Closed-walk bounds for the Γ-matrix Kitaev model on the bilayer square-kagome lattice, K = (1, 1, 1, 1)

Spins 3/2, each with five anticommuting Hermitian matrices Γ that square to 1, sit on the infinite bilayer square-kagome lattice. Its 2D cell has twelve sites (A1 to A4, B1 to B8), and B4(0,1) is B4 shifted by (0,1) cells. Each cell's 30 bonds form four symmetry classes:
class 1, K₁ = 1: A1–B1, A1–B2, A1–B4(0,1), A1–B5(0,1), A2–B3, A2–B6(0,1), A2–B7, A2–B8(0,1), A3–B1, A3–B2(−1,0), A3–B4, A3–B5(−1,0), A4–B3(−1,0), A4–B6, A4–B7, A4–B8(−1,0) (in a layer, making separate nets)
class 2, K₂ = 1: B1–B2, B1–B4, B2–B5, B3–B7, B3–B8, B4–B5, B6–B7, B6–B8 (in a layer, making squares)
class 3, K₃ = 1: A1–A2, A3–A4 (rungs, making dimers)
class 4, K₄ = 1: B1–B7, B2–B3, B4–B6, B5–B8 (rungs, making dimers)
A site uses a different Γ for each of its bonds in H = Σ K ΓᵢΓⱼ. Bound the ground-state energy per site, e, without assuming a flux sector.

Bounds are rounded outwards (lower ones down, upper ones up), and any percentage after “over” down. Gaps come from the printed bounds.

Kitaev's mapping turns H into free Majorana fermions with conserved bond signs uᵢⱼ = −uⱼᵢ = ±1. For the best signs, e = −⟨|ε|⟩/2, averaged over the eigenvalues ε of Mᵢⱼ = iKuᵢⱼ. Row sums show |ε| ≤ 5. The moments μₙ = ⟨εⁿ⟩ count closed walks, and odd loops cancel against their reverses. Let w₁, w₂, w₃ be the mean product of iu around these loops, from −1 (π flux) to 1:
w₁: A1–A2–B7–B1, eight squares a cell
w₂: B1–B2–B3–B7, four squares a cell
w₃: B1–B2–B5–B4, two squares a cell
With ΣK² = 5 at A1 and 5 at B1,
  μ₂ = 5
  μ₄ = 45 + (16/3)w₁ + (8/3)w₂ + (4/3)w₃
  μ₆ = 481 + 128w₁ + 64w₂ + 32w₃ + 60v
where −1 ≤ v ≤ 1 averages the 60 further loops a cell that 6 steps can trace.

Cauchy–Schwarz gives e ≥ −√μ₂/2 ≥ −1.1181. An even polynomial that touches t = |ε| from above at 2 and 3 uses more:
  1116 + 583t² − 32t⁴ + t⁶ − 1500t = (t − 2)²(t − 3)²(31 + 10t + t²) ≥ 0.
Averaging gives 1500⟨|ε|⟩ ≤ 3072 − (128/3)w₁ − (64/3)w₂ − (32/3)w₃ + 60v, which is at most 9620/3, at w₁ = −1, w₂ = −1, w₃ = −1 and v = 1. So e ≥ −481/450 > −1.0689.

For a trial sector, take u = 1 along each bond as listed, but −1 on A2–B8(0,1), A3–B5(−1,0), B1–B2, B3–B7, A1–A2, A3–A4 and B5–B8, repeated in every cell. Then w₁ = −1, w₂ = −1 and w₃ = −1, and this sector has μ₄ = 107/3 and μ₆ = 309. Hölder's inequality gives e ≤ −√(μ₂³/μ₄)/2 ≤ −0.9360, and polynomials under |ε| of degree 8 and 60 give −1.0304 and −1.0575. An uncertified band sum is −1.0576.

Any even polynomial above |ε| on [0, 5] bounds e from below once every loop is given its worst flux. A linear program picks one of each degree, and Sturm's theorem checks it. The last two columns describe the uncertified optimum, and like the gap they use the loop relations.
degree | loop types | e ≥ | with loop relations | relative gap to −1.0575 | touches at t | w₁, w₂, w₃
2 | 0 | −1.1181 | −1.1181 | 5.7% | 2.2 | –
4 | 3 | −1.0943 | −1.0943 | 3.5% | 2.1, 5.0 | −1, −1, −1
6 | 14 | −1.0669 | −1.0634 | 0.56% | 1.6, 3.1 | −1, −1, −1
8 | 59 | −1.0669 | −1.0619 | 0.42% | 1.6, 3.0, 5.0 | −1, −1, −1
10 | 257 | −1.0669 | −1.0585 | 0.095% | 1.4, 2.5, 3.3 | −1, −1, −1
The 4674 loop relations at degree 10 are among the linear inequalities that follow when two loops' signs fix that of a third.

The best lower bound is the table's entry for degree 10 with loop relations, from a separate polynomial that isn't printed. So −1.0585 ≤ e ≤ −1.0575. At degree 10 with the loop relations, w₁ ≥ −0.96 would force e ≥ −1.0574, so over 98% of those squares have π flux; and w₂ ≥ −0.95 would force e ≥ −1.0573, so over 97% of those squares have π flux; and w₃ ≥ −0.86 would force e ≥ −1.0574, so over 93% of those squares have π flux.